Weighted cluster bounds for the extended Hubbard model on the dimerized chain at n = 1

Spin-½ electrons move on an infinite one-dimensional lattice with sites A and B in each cell. Each cell's bonds, with the far end's cell offset in brackets, are of two types:
  α (strong): A–B, with t = 1, V = −0.5
  β (weak): B–A(1), with t = 0.3, V = −0.15
Each site has two bonds.

  H = Σ_bonds [−t T_ij + V q_i q_j] + Σ_sites (U/2) q_i²,

with T_ij = Σ_σ (c†_iσ c_jσ + h.c.) and q_i = n_i − 1. Here U = 2. There is n = 1 electron per site, and e is the ground-state energy per site. How well do clusters of 2 to 8 sites bound e from below?

Bounds are rounded outwards (lower ones down, upper ones up), and levels are rounded down unless marked “about”. Unless stated otherwise, gaps and percentages come from the printed numbers.

Single bonds. Sharing each site's terms equally among its bonds writes H as a sum of two-site operators h.
  α, 1 per cell: h = −T_12 − 0.5 q_1 q_2 + 0.5(q_1² + q_2²). Its covalent and even ionic singlets form [[0, −2], [−2, 1.5]]. With N = 0 to 4 electrons the lowest levels are 0.5, −0.5, 0.75 − 0.25√73 ≥ −1.3861, −0.5 and 0.5.
  β, 1 per cell: h = −0.3 T_12 − 0.15 q_1 q_2 + 0.5(q_1² + q_2²). Its covalent and even ionic singlets form [[0, −0.6], [−0.6, 1.15]]. The levels are 0.85, 0.2, 0.575 − 0.025√1105 ≥ −0.2561, 0.2 and 0.85.
The minima add, so e ≥ [−1.3861 − 0.2561]/2 = −0.8211.

Upper bounds come from trial states. Uncorrelated sites, filled at random so as to minimize just the on-site terms, have energy 0. A Hartree–Fock state (local spins up to 0.29, hardly any net spin) gives e ≤ −0.429136. Matrix-product states of bond dimension 16 and 40 give e ≤ −0.572939 and −0.572947. A gap is the distance from a lower bound to −0.572947, relative to the energy 0.572947 gained over the uncorrelated sites.

Anderson's clusters. Averaging a ground state over the lattice's symmetries keeps its energy and gives equivalent terms equal means. All sites are equivalent. So if a cluster operator h has the same total coefficient, for each type of term, as one cell of H, then 2e = ⟨h⟩, which is at least the lowest level λ of h over all sectors of particle number and Sᶻ. Particle–hole symmetry makes a chemical potential unnecessary. A cluster's means refer to the lowest state of h, or to a mixture if there are several. The table gives the lower bound on e when each total is shared equally, and when the shares are optimized. Sites are named by position, so B1 is site B of cell 1.
row | sites | bonds | largest sector | equal weights | optimized | gap | seconds
(a) | A0 B0 A1 | 1α 1β | 9 | −0.668471 | −0.590668 | 3.1% | <0.1
(b) | A0 B0 A1 B1 | 2α 1β | 36 | −0.591023 | −0.588238 | 2.7% | <0.1
(c) | A0 B0 A1 B1 A2 | 2α 2β | 100 | −0.626900 | −0.575229 | 0.40% | 0.2
(d) | A0 B0 A1 B1 A2 B2 | 3α 2β | 400 | −0.582158 | −0.574941 | 0.35% | 0.3
(e) | A0 B0 A1 B1 A2 B2 A3 | 3α 3β | 1225 | −0.610573 | −0.573374 | 0.075% | 2
(f) | A0 B0 A1 B1 A2 B2 A3 B3 | 4α 3β | 4900 | −0.579115 | −0.573329 | 0.067% | 12
With equal weights (c) and (e) each lose to some smaller cluster. Optimized, (c) with 5 sites beats every equal-weight row.

Number the sites as listed, from 1. Row (a) has bonds α 12, β 23. Its optimized weights round to
  h = −T_12 − 0.3 T_23 + 0.65 q_1² + 1.35 q_2² − 0.5 q_1 q_2 − 0.15 q_2 q_3.
With 0, 1, 2, … electrons the lowest levels are about 1.35, −0.15, −1.181, −1.181, −1.181, −0.15, 1.35. The proved minimum gives e ≥ −1.181401/2 ≥ −0.590701. A separate certificate, not shown, has less rounded coefficients, and its own minimum over all particle numbers gives −0.590668.

Row (c) has bonds α 12 34, β 23 45. Its optimized weights round to
  h = −0.161 T_12 − 0.839 T_34 − 0.166 T_23 − 0.134 T_45 + 0.028 q_1² + 0.227 q_2² + 0.899 q_3² + 0.845 q_4² + 0.001 q_5² − 0.152 q_1 q_2 − 0.348 q_3 q_4 − 0.07 q_2 q_3 − 0.08 q_4 q_5.
The levels are about 1.35, 0.04, −0.88, −1.03, −1.150, −1.151, −1.150, −1.03, −0.88, 0.04, 1.35. The proved minimum gives e ≥ −1.150536/2 = −0.575268. A separate certificate with less rounded coefficients gives −0.575229.

Row (d) has bonds α 12 34 56, β 23 45. Its optimized weights round to
  h = −0.2(T_12 + T_56)/2 − 0.8 T_34 − 0.3(T_23 + T_45)/2 − 0.02(q_1² + q_6²)/2 + 0.29(q_2² + q_5²)/2 + 1.73(q_3² + q_4²)/2 − 0.23(q_1 q_2 + q_5 q_6)/2 − 0.27 q_3 q_4 − 0.15(q_2 q_3 + q_4 q_5)/2.
The levels are about 1.35, 0.01, −0.89, −0.99, −1.06, −1.105, −1.150, −1.105, −1.06, −0.99, −0.89, 0.01, 1.35. The proved minimum gives e ≥ −1.149900/2 = −0.574950. A separate certificate with less rounded coefficients gives −0.574941.

Row (e) has bonds α 12 34 56, β 23 45 67. In its certificate, h is the sum over rows of the coefficient times the average of the operators.
operators | equal share | mean at equal shares (uncertified) | optimized coefficient, rounded
T_ij on α bonds, total −1:
  T_12 | 1/3 | 1.74 | −0.049
  T_34 | 1/3 | 1.72 | −0.488
  T_56 | 1/3 | 1.72 | −0.463
T_ij on β bonds, total −0.3:
  T_23 | 1/3 | 0.27 | −0.081
  T_45 | 1/3 | 0.27 | −0.152
  T_67 | 1/3 | 0.32 | −0.067
q_i², total 2:
  q_1² | 1/7 | 0.26 | −0.012
  q_2² | 1/7 | 0.27 | 0.051
  q_3² | 1/7 | 0.27 | 0.473
  q_4² | 1/7 | 0.27 | 0.566
  q_5² | 1/7 | 0.27 | 0.518
  q_6² | 1/7 | 0.27 | 0.404
  q_7² | 1/7 | 0.02 | 0
q_i q_j on α bonds, total −0.5:
  q_1 q_2 | 1/3 | −0.25 | −0.085
  q_3 q_4 | 1/3 | −0.25 | −0.18
  q_5 q_6 | 1/3 | −0.25 | −0.235
q_i q_j on β bonds, total −0.15:
  q_2 q_3 | 1/3 | −0.01 | −0.043
  q_4 q_5 | 1/3 | −0.01 | −0.064
  q_6 q_7 | 1/3 | −0.01 | −0.043
The levels are about 1.35, 0.53, −0.18, −0.69, −1.139, −1.139, −1.147, −1.147, −1.147, −1.139, −1.139, −0.69, −0.18, 0.53, 1.35. The proved minimum gives e ≥ −1.147032/2 = −0.573516. A separate certificate with less rounded coefficients gives −0.573374. Equal weights let ⟨q_6²⟩ exceed ⟨q_7²⟩ by 0.25, and the optimum brings both to about 0.25.

Reweighting (e) gains 0.037199, or 99% of its gap at equal weights. By the unrounded bounds of separate runs, reweighting only q_i² gives 85% of that gain, only q_i q_j gives 1% and only T_ij gives under 1%. Reweighting all but q_i² gives 3%, all but q_i q_j gives over 99% and all but T_ij gives 94%.

Result: −0.573329 ≤ e ≤ −0.572947, a gap of 0.067%. The lower bound comes from row (f), by a separate certificate that is not shown. The best mean-field energy found, −0.429136, is too high by 0.143811 to 0.144193.